The 0–0 Franck–Condon factor for ²⁸Si¹⁹F⁻ → ²⁸Si¹⁹F

In the photodetachment of ²⁸Si¹⁹F⁻, each electronic state has a vibrational Hamiltonian H = −B d²/dρ² + V on ρ = r/rₑ > 0, where r is the bond length and z = 1 − 1/ρ. In cm⁻¹, for the reduced mass 11.315 u, without rotation or electron spin:

²⁸Si¹⁹F⁻ (³Σ⁻): rₑ = 1.709 Å, B = 0.5101, V = 205200z² − 279000z³ − 24000z⁴ − 254000z⁵ + 2700000z⁶, fitted to CCSD(T)/def2-TZVPPD energies from 1.49 to 2.17 Å.
²⁸Si¹⁹F (²Π): rₑ = 1.612 Å, B = 0.5733, V = 324100z² − 337000z³ − 93000z⁴ − 244000z⁵ + 4300000z⁶, fitted to CCSD(T)/def2-TZVPP energies from 1.41 to 1.97 Å.

Outside those ranges each V is only made to keep a single well. These rounded numbers define the problem. Use energy bounds to enclose q, the squared overlap in r of the two exact ground states. All claims are about this model, not about experiment.

Bounds, including any figure marked "at least", are rounded outwards (lower ones down, upper ones up), with Eckart's ε − L and α rounded up, and β − L down. Percentages, ratios and ⟨V⟩ (as ε less the kinetic energy) come from the printed numbers, but ε − L for several functions does not.

If a trial state has energy ε, and L ≤ E₀ and ε < β ≤ E₁, then Eckart's inequality limits its angle α from the ground state: sin²α ≤ (ε − L)/(β − L), in radians. A better L is Temple's, ε − σ²/(β − ε), where σ² is the energy variance. Kratzer's potential D(z − η)² supplies a first L, and β, through its levels D(1 − η)²(1 − g/n²), with g = D/B and n = v + ½ + √(g + ¼).

For ²⁸Si¹⁹F⁻, V ≥ 133680(z − 0.0004)² − 0.07 (g = 262070) gives L = 260.5, and V ≥ 134000(z − 0.001)² − 1 gives β = 778.4. The state ρ^633.02 exp(−631ρ) has kinetic energy 0.5101·631²/1265.04 = 160.550 and ⟨V⟩ ≈ 161.821, so ε ≤ 322.371. Then sin²α ≤ 61.9/517.9, and α ≤ 0.354. Its energy variance is 235.2, so Temple's bound is L = 321.854, which gives sin²α ≤ 0.517/456.5 and α ≤ 0.0337. On a grid, uncertified, α = 0.0079.

For ²⁸Si¹⁹F, V ≥ 243290(z − 0.00026)² − 0.07 (g = 424370) gives L = 372.9, and V ≥ 244000(z − 0.0007)² − 1 gives β = 1115.7. The state ρ^751.8 exp(−750ρ) has kinetic energy 0.5733·750²/1502.6 = 214.615 and ⟨V⟩ ≈ 215.400, so ε ≤ 430.015. Then sin²α ≤ 57.2/742.8, and α ≤ 0.282. Its energy variance is 202.9, so Temple's bound is L = 429.718, which gives sin²α ≤ 0.297/685.9 and α ≤ 0.0209. On a grid, uncertified, α = 0.0056.

In r the trial states decay as exp(−369.22177r) and exp(−465.26055r), and peak at 1.7145 and 1.6159 Å. With I(n, k) = Γ(n)/kⁿ their overlap is

I(1385.82, 834.48232)/√(I(1267.04, 738.44354)·I(1504.6, 930.5211)) ≈ 0.54522 ≈ cos 0.99414.

Angles between states obey the triangle inequality, so with Temple's bounds the exact states are 0.99414 ± 0.0546 apart, and 0.248 ≤ q ≤ 0.349. The table's later rows mix in neighbouring powers of ρ, equally on both sides, and θ is the angle between the two trial states.

functions | L from | ε − L of ²⁸Si¹⁹F⁻ | α of ²⁸Si¹⁹F⁻ | ε − L of ²⁸Si¹⁹F | α of ²⁸Si¹⁹F | θ | q | width/0.297401 | time
1 | Kratzer | 61.9 | 0.354 | 57.2 | 0.282 | 0.9941 | [0.00, 0.88] | 296% | –
1 | Temple | 0.517 | 0.0337 | 0.297 | 0.0209 | 0.99414 | [0.248, 0.349] | 34% | 6 ms
3 | Temple | 0.512 | 0.0335 | 0.297 | 0.0209 | 0.99465 | [0.248, 0.348] | 34% | 10 ms
5 | Temple | 0.000555 | 0.00111 | 0.000146 | 0.000462 | 0.994051 | [0.2959, 0.2988] | 0.98% | 10 ms
7 | Temple | 1.04×10⁻⁵ | 0.000152 | 2.03×10⁻⁶ | 5.45×10⁻⁵ | 0.9940422 | [0.29716, 0.29755] | 0.13% | 20 ms
9 | Temple | 5.86×10⁻⁷ | 3.59×10⁻⁵ | 6.29×10⁻⁸ | 9.58×10⁻⁶ | 0.99404164 | [0.297317, 0.297401] | 0.028% | 30 ms

Three functions gain almost nothing over one. From 1 to 9 functions the sum of Temple's two gaps shrinks 1300000-fold, but that of the angles, which go as their square roots, only 1200-fold. In the last row ²⁸Si¹⁹F⁻ contributes 79% of the total. Harmonic states exp(−a(r − rₑ)²/2), with a₁ = 217.159 and a₂ = 289.347 Å⁻² and centres 0.097 Å apart, would give q = [2√(a₁a₂)/(a₁ + a₂)]·exp(−0.097²a₁a₂/(a₁ + a₂)) ≈ 0.3081, too high by at least 0.010. In the Franck–Condon approximation, at least 70.2% of the transitions leave ²⁸Si¹⁹F vibrationally excited. The nine functions put the zero-point energies in [322.25058, 322.25059] and [429.93550, 429.93551], so it changes by an amount in [107.6849, 107.6850] cm⁻¹.

Gaps and ratios use the printed bounds unless stated. Intermediate decimals and uncertified values are each rounded from full precision.